An exciton in a square quantum well in a magnetic field

An electron and a hole with m_h/m_e = 3 lie between hard walls at z = 0 and 0.125. With p their relative momentum in the plane and r their distance, H = ½(p + A)² − 0.375∂²/∂z_e² − 0.125∂²/∂z_h² − 1/r, and A = (−y, x), in effective atomic units. In the continuum, enclose E, the lowest level with L_z = 0 that is even about the midplane, measured from 32π² + 1.

Bounds are rounded outwards (lower ones down, upper ones up), with the costs Δ rounded down, and θ and the lowest K up. Percentages come from the printed bounds, and the one after “at most” is rounded up.

With ρ the distance in the plane, 1/r ≤ 1/ρ, and dropping the diamagnetic term gives the two-dimensional level n = 1/2, E ≥ −2 − 1, the last term being B(L_z − 1)/2.

Subband n is sin(nπz/0.125). The next six pairs of electron and hole subbands of even parity, (1, 3), (2, 2), (1, 5), (2, 4), (3, 1) and (3, 3), cost 2, 3, 6, 6, 6 and 8 times 32π² more than the lowest, or at least Δ = 631, 947, 1894, 1894, 1894 and 2526. Hydrogen's ground state and the diamagnetic inequality give ⟨1/r⟩ ≤ √(2⟨K⟩) for the whole kinetic energy K. The ratio of that bound to K's excess over the threshold falls as K grows. So in the higher subbands it is greatest at their lowest K, about 949, where it's √1898/631 ≤ θ = 0.07. So 0.93Δ is left after the attraction. Let V(ρ) be the elements of 1/r from the lowest subband, with V₁ the diagonal one. Keeping that subband alone, the planar well of depth V₁ bounds E from above. Completing a square with each higher subband's remaining cost gives the deeper well W = V₁ + ΣV²/(0.93Δ), which bounds it from below. The table shows three of the V. Its W sums five, unrounded, and charges the rest of the variance to the sixth Δ.
ρ | 1/ρ | V₁ | V to (1, 3) | V to (2, 2) | V to (1, 5) | variance of 1/r | W | 0.99/ρ − 0.02 + 0.5ρ²
0.005 | 200 | 64.1 | −13 | 26 | −0.28 | 2600 | 66.0 | 198
0.009 | 111 | 50.6 | −9.1 | 17 | −0.26 | 870 | 51.3 | 110
0.02 | 50.0 | 33.4 | −4.3 | 7.8 | −0.22 | 130 | 33.5 | 49.5
0.03 | 33.3 | 25.7 | −2.5 | 4.5 | −0.18 | 38 | 25.7 | 33.0
0.06 | 16.7 | 15.1 | −0.72 | 1.3 | −0.082 | 2.7 | 15.1 | 16.5
0.1 | 10.0 | 9.57 | −0.22 | 0.38 | −0.032 | 0.25 | 9.57 | 9.89
0.2 | 5.00 | 4.94 | −0.034 | 0.058 | −0.0059 | 0.0058 | 4.94 | 4.95
0.4 | 2.50 | 2.49 | −0.0045 | 0.0078 | −8.2e-4 | 1.0e-4 | 2.49 | 2.54
0.7 | 1.43 | 1.43 | −8.6e-4 | 0.0015 | −1.6e-4 | 3.7e-6 | 1.43 | 1.64
1 | 1.00 | 0.999 | −3.0e-4 | 5.1e-4 | −5.5e-5 | 4.4e-7 | 0.999 | 1.47
The last column is proved to exceed W, so E ≥ −1 + 0.02 − 0.99²/(2·0.5²) ≥ −2.95. The mean squared separation along z is (1/64)·(1/6 − 1/π²) ≈ 0.001021, so far out V₁ ≈ 1/ρ − 5.11e-4/ρ³.

Fine staircases put V₁'s level between −2.52310 and −2.52067, so E ≤ −2.52067. All the V² add up to the variance of 1/r in the lowest subband, so W's sum can stop after a few terms, with the remainder charged to the next Δ:
terms | next Δ | lower | gap/binding | seconds
0 | 631 | −2.52785 | 0.28% | 0.6
1 | 947 | −2.52639 | 0.23% | 0.6
2 | 1894 | −2.52538 | 0.19% | 0.6
3 | 1894 | −2.52538 | 0.19% | 0.7
5 | 2526 | −2.52518 | 0.18% | 0.6
So one subband misses at most 0.18% of the binding energy, which is taken at the upper bound. The staircases' own error is 54% of the last gap.

The one-subband state has ⟨ρ⟩ ≈ 0.493 and ⟨V₁⟩ ≈ 3.49, and ⟨V²⟩/Δ is 0.22/631 ≈ 3.5e-4 for (1, 3), 0.78/947 ≈ 8.2e-4 for (2, 2), 6.1e-4/1894 ≈ 3.2e-7 for (1, 5), 0.076/1894 ≈ 4.0e-5 for (2, 4) and 0.22/1894 ≈ 1.2e-4 for (3, 1) (uncertified).

Scaling the width, with each E measured from its own subband:
width | θ | lower | upper | gap/binding
0.0375 | 0.021 | −2.72096 | −2.71941 | 0.057%
0.075 | 0.042 | −2.62803 | −2.62537 | 0.10%
0.1 | 0.056 | −2.57415 | −2.57061 | 0.14%
0.125 | 0.07 | −2.52518 | −2.52067 | 0.18%
0.15 | 0.083 | −2.48026 | −2.47469 | 0.23%